Whole electrons as constraints: dioxirane (CH₂O₂) as the C–H1 bond stretches, (6e, 6o)

The model geometry is C2v, with these bond lengths in Å: each C–O 1.37; O1–O2 1.47; each C–H 1.09. Angle: H1–C–O1 117°. Dihedral: H1–C–O1–O2 about −109°. From there C–H1 is set to r = 1.09, 2.2, 2.7 and 3.5 Å, the pieces moving rigidly. At each point H is the Coulomb Hamiltonian of 6 electrons in the 6 active orbitals of a ¹A′ CASSCF/cc-pVDZ solution, with 9 inner orbitals (6 a′, 3 a″) kept full. This finite model is defined by its integrals in double precision, and its lower bounds say nothing about the continuum.

The active orbitals are rotated to diagonalize their Löwdin population on one side of the bond, A (C, O1, O2 and H2), assigned to A if that exceeds ½, and made natural within each side. At 3.5 Å, A has orbitals 1, 2, 3, 4 and 5 of these (Cs labels):
1 (a′): σ(C–O); O 2p 68%, C 2p 18%
2 (a″): σ(C–O); O 2p 64%, C 2p 34%
3 (a′): on C; C 2p 69%, C 2s 19%
4 (a″): σ*(C–O); C 2p 59%, O 2p 31%
5 (a′): σ*(C–O); C 2p 34%, O 2p 24%, C 2s 23%, non-valence 10%
6 (a′): H1 1s

E(r) is H's lowest singlet eigenvalue, in millihartree (mEh) from −188.687 hartree, and the stretching energy is E(3.5 Å) − E(1.09 Å). Do the density-matrix lower bounds share out fractions of an electron, and what does it buy to forbid that?

Energy bounds are rounded outwards (lower ones down, upper ones up). The gaps and percentages that follow come from the printed numbers.

⟨H⟩ is linear in the one- and two-electron density matrices (the moments), so its minimum under conditions that every state obeys is a lower bound, here certified in interval arithmetic. The minimizing moments are called the optimum. With annihilators a, occupations n = a†a and their total N, ⟨B†B⟩ ≥ 0 for any linear combination B of monomials aa (D), a†a† (Q) or a†a (G). For aaa (T1) or a†aa (T2), the three-electron terms cancel in ⟨B†B + BB†⟩ ≥ 0. The moments are spin-invariant, and obey the sum rules ⟨X(N − 6)⟩ = ⟨XS_z⟩ = 0 for X = 1 or a†a.

A count K, meaning a sum of occupations with integer coefficients, has integer eigenvalues, so ⟨(K − j)(K − j − 1)⟩ ≥ 0 for every whole j. This cut is linear in the moments. It says that if ⟨K⟩ has the fractional part f, then K's variance is at least f(1 − f), where G only asks for 0.

Full CI gives a numerically exact trial state Ψ, and a stretching energy of 164.754 mEh. Each lower bound below is followed by its gap to the trial energy, as a share of that. N_A counts the active electrons on A, and is listed by its mean and variance (rounded and uncertified).
r | E ≤ | N_A in Ψ | E ≥ by DQG | its N_A | E ≥ by DQG+T1+T2 | its N_A
1.09 Å | 0.003 | 5.099, 0.406 | −3.98 (2.4%) | 5.101, 0.402 | −0.054 (0.035%) | 5.099, 0.406
2.2 Å | 133.792 | 4.979, 0.142 | 129.79 (2.4%) | 4.981, 0.142 | 133.696 (0.058%) | 4.979, 0.142
2.7 Å | 156.833 | 4.988, 0.047 | 152.95 (2.4%) | 4.989, 0.047 | 156.758 (0.046%) | 4.988, 0.047
3.5 Å | 164.757 | 4.998, 0.005 | 161.04 (2.3%) | 4.998, 0.006 | 164.701 (0.034%) | 4.998, 0.005
At 3.5 Å neither optimum clearly breaks the cut for N_A, but other counts can still be too sharp.

At 3.5 Å, Ψ has the leading weights |221001⟩ 0.968, |111111⟩ 0.010, |201201⟩ 0.0077, |220002⟩ 0.0032 (digits are occupations), and the mean occupations 1.98, 1.97, 1.00, 0.03, 0.02, 1.00. The DQG optimum has 1.98, 1.96, 1.00, 0.04, 0.02, 1.00. A search over coefficients 0 and ±1 now adds, at first one at a time, cuts that are violated by over 0.001 (n with no arrow counts both spins). Each line describes the optimum under the cuts above it, only the first few are shown, and a sum marked ≈ was taken before rounding. From DQG, each line's cut is the best of up to six tried.

From DQG, where E ≥ 161.04:
K = n₁↑ + n₂↑ − n₁↓ has the mean 0.9817 and the variance 0.0157, below 0.9817×0.0183 = 0.0180 (in Ψ, 0.9838 and 0.0168). Imposing ⟨K(K − 1)⟩ ≥ 0 gives E ≥ 161.14, with 2.7% of the gap closed.
K = n₁↑ + n₂↑ + n₄↓ + n₅↓ + n₆↓ − n₁↓ − n₂↓ − n₄↑ − n₅↑ has the mean 0.5010 and the variance 0.2454, below 0.5010×0.4990 = 0.2500 (in Ψ, 0.5009 and 0.2563). Imposing ⟨K(K − 1)⟩ ≥ 0 gives E ≥ 161.16, with 3.2% of the gap closed so far.
K = n₄↑ + n₅↑ − n₅↓ has the mean 0.0177 and the variance 0.0159, below 0.0177×0.9823 = 0.0174 (in Ψ, 0.0155 and 0.0164). Imposing ⟨K(K − 1)⟩ ≥ 0 gives E ≥ 161.22, with 4.8% of the gap closed so far.
K = n₃ + n₄↑ + n₆ has the mean 2.0182 and the variance 0.0165, below 0.0182×0.9818 = 0.0179 (in Ψ, 2.0163 and 0.0175). Imposing ⟨(K − 2)(K − 3)⟩ ≥ 0 gives E ≥ 161.23, with 5.1% of the gap closed so far.

At 2.2 Å, the orbitals are 1 [σ(C–O), a′], 2 [σ(C–O), a″], 3 [on C, a′], 4 [σ*(C–O), a″], 5 [σ*(C–O), a′] and 6 [H1 1s, a′], with the first 5 on A. Ψ has the leading weights |221001⟩ 0.834, |220002⟩ 0.079, |222000⟩ 0.059, |111111⟩ 0.0090, and the mean occupations 1.98, 1.97, 0.98, 0.03, 0.02, 1.02. The DQG optimum has 1.98, 1.96, 0.98, 0.04, 0.02, 1.02.

From DQG, where E ≥ 129.79:
K = n₁↑ + n₂↑ + n₅↑ has the mean 1.9809 and the variance 0.0168, below 0.9809×0.0191 = 0.0187 (in Ψ, 1.9837 and 0.0166). Imposing ⟨(K − 1)(K − 2)⟩ ≥ 0 gives E ≥ 129.90, with 2.7% of the gap closed.
K = n₁↑ + n₂↑ − n₁↓ has the mean 0.9814 and the variance 0.0171, below 0.9814×0.0186 = 0.0183 (in Ψ, 0.9834 and 0.0174). Imposing ⟨K(K − 1)⟩ ≥ 0 gives E ≥ 129.92, with 3.2% of the gap closed so far.

The lower bounds after up to 12 such cuts each, with the share of each gap that the cut for N_A alone closes, and that all of them close (– if the search found none violated by over 0.001 at the start, or there was no gap):
r | DQG and cuts | N_A alone | all cuts | DQG+T1+T2 and cuts | N_A alone | all cuts
1.09 Å | −3.81 (2.3%) | – | 4.3% | −0.054 (0.035%) | – | –
2.2 Å | 129.93 (2.3%) | – | 3.5% | 133.696 (0.058%) | – | –
2.7 Å | 153.12 (2.3%) | – | 4.4% | 156.758 (0.046%) | – | –
3.5 Å | 161.24 (2.1%) | – | 5.4% | 164.701 (0.034%) | – | –

At 3.5 Å, DQG with cuts (2.8 s, the whole search included) is still looser than DQG+T1+T2 without (0.7 s). In this orbital space the stretching energy is at least 161.04 − 0.003 = 161.037 mEh by DQG, and at least 164.701 − 0.003 = 164.698 by DQG+T1+T2.